The order of the levels of a Coulomb centre inside an attractive shell

In the continuum in three dimensions, H = −½∇² + V(r) in atomic units, with V(r) = −1/r − e^(−(r − 3)²). A level's label starts with its number of radial nodes plus ℓ + 1. In what order do the lowest levels come, and how short a proof does each step have?

Bounds are rounded outwards (lower ones down, upper ones up), and each staircase's heights away from the curve that it bounds, sometimes with an extra margin. Gaps between levels come from the printed numbers.

At a fixed energy ε, w = √r times the radial function obeys w″ = Qw in the variable ln r, with Q = (ℓ + ½)² + 2r²(V − ε). By Sturm's theorem its zeros count the sector's levels below ε, and raising Q can only remove zeros. So a staircase above Q can prove that one level is below ε, and a staircase below Q that the next is above. The table lists consecutive levels from a validated integration, with the running number of states, not counting spin. It then gives the gap to the next level, between the middles of their intervals and relative to the lower one's binding energy, a separating ε, and the fewest steps found for the two staircases, with at most 60 each and round radii.

level | E between | states | gap | ε | steps
1s | −0.8835 and −0.8834 | 1 | 23% | −0.78 | 14 + 9
2p | −0.6846 and −0.6845 | 4 | 36% | −0.56 | 11 + 7
3d | −0.4367 and −0.4366 | 9 | 18% | – | none found
2s | −0.3599 and −0.3598 | 10 | 61% | −0.21 | 18 + 12
4f | −0.1418 and −0.1417 | 17 | 42% | −0.1 | 25 + 26
3s | −0.08272 and −0.08271 | 18 | 1.5% | – | none found
3p | −0.08149 and −0.08148 | 21 | 39% | −0.059 | 7 + 7
4d | −0.04981 and −0.04980 | 26 | 17% | −0.047 | 22 + 31
4s | −0.04113 and −0.04112 | 27 | – | – | –

Two of these pairs of staircases are written out below. On a step of height ±k², let a be k times its length in ln r. Then y = w′/w becomes k(y + k tanh a)/(k + y tanh a) for +k², and k(y − k tan a)/(k + y tan a) for −k². A finite first step starts w at y = k, and the last step adds a zero if it's entered with y < −k. A wall is an infinitely high step, which starts w at zero or ends the count. Each row gives the radius where a step ends, its height (proved in interval arithmetic), a, the new y and the zeros so far. The proof itself uses unrounded a and y.

For 1s < −0.78, Q = 0.25 − 2r + 1.56r² − 2r²e^(−(r − 3)²), and a staircase above Q must give at least one zero:
r | height | a | y | zeros
0.265 | 0.26 | – | 0.5099 | 0
1.05 | −0.17 | 0.5677 | 0.1381 | 0
2.1 | 0.33 | 0.3982 | 0.3258 | 0
2.3 | −0.99 | 0.09052 | 0.2287 | 0
2.5 | −2.57 | 0.1337 | 0.01289 | 0
2.65 | −4.73 | 0.1267 | −0.2640 | 0
2.9 | −6.52 | 0.2302 | −0.8838 | 0
3.3 | −9.08 | 0.3894 | −2.410 | 0
3.5 | −6.72 | 0.1525 | −3.277 | 0
3.7 | −2.56 | 0.08891 | −4.184 | 0
4 | 5.44 | 0.1818 | −5.557 | 0
4.5 | 18.58 | 0.5077 | −8.926 | 0
6.7 | 56.88 | 3.002 | 7.998 | 1
∞ | wall | – | – | 1

For 2p > −0.78, Q = 2.25 − 2r + 1.56r² − 2r²e^(−(r − 3)²), and a staircase below Q must give no zeros:
r | height | a | y | zeros
2 | 1.54 | – | 1.241 | 0
2.3 | −0.58 | 0.1064 | 0.9877 | 0
2.55 | −3.33 | 0.1883 | 0.5801 | 0
2.75 | −5.67 | 0.1798 | 0.1411 | 0
3.5 | −8 | 0.6821 | −2.072 | 0
3.8 | −4.73 | 0.1789 | −2.978 | 0
4.1 | 1.94 | 0.1058 | −3.656 | 0
4.6 | 10.24 | 0.3682 | −4.232 | 0
∞ | 22.78 | – | k ≈ 4.773 | 0

For 2s < −0.21, Q = 0.25 − 2r + 0.42r² − 2r²e^(−(r − 3)²), and a staircase above Q must give at least two zeros:
r | height | a | y | zeros
0.078 | 0.3 | – | 0.5477 | 0
0.185 | 0.1 | 0.2731 | 0.4324 | 0
0.3 | −0.1 | 0.1529 | 0.3169 | 0
0.43 | −0.3 | 0.1972 | 0.1860 | 0
0.54 | −0.5 | 0.1611 | 0.06819 | 0
0.67 | −0.7 | 0.1805 | −0.08323 | 0
0.88 | −0.9 | 0.2587 | −0.3422 | 0
1.1 | −1.2 | 0.2444 | −0.6674 | 0
1.35 | −1.5 | 0.2508 | −1.140 | 0
1.7 | −1.9 | 0.3178 | −2.190 | 0
2.85 | −3 | 0.8949 | 7.544 | 1
3.7 | −17.9 | 1.104 | −0.1890 | 1
3.9 | −14.6 | 0.2012 | −0.9780 | 1
4.2 | −9 | 0.2223 | −1.788 | 1
4.6 | −3.3 | 0.1653 | −2.502 | 1
5.8 | 2.8 | 0.3879 | −4.208 | 1
8.3 | 12.6 | 1.272 | 91.62 | 2
∞ | wall | – | – | 2

For 4f > −0.21, Q = 12.25 − 2r + 0.42r² − 2r²e^(−(r − 3)²), and a staircase below Q must give no zeros:
r | height | a | y | zeros
2 | 6.98 | – | 2.642 | 0
2.3 | 3.39 | 0.2573 | 2.281 | 0
2.5 | 0.13 | 0.03006 | 1.926 | 0
2.65 | −2.53 | 0.09268 | 1.598 | 0
2.8 | −5.13 | 0.1247 | 1.207 | 0
2.95 | −7.36 | 0.1416 | 0.7718 | 0
3.7 | −9.69 | 0.7052 | −1.550 | 0
3.9 | −6.18 | 0.1309 | −2.046 | 0
4.1 | −2.7 | 0.08218 | −2.430 | 0
4.4 | 1.08 | 0.07339 | −2.841 | 0
4.9 | 6.12 | 0.2663 | −3.133 | 0
∞ | 11.23 | – | k ≈ 3.351 | 0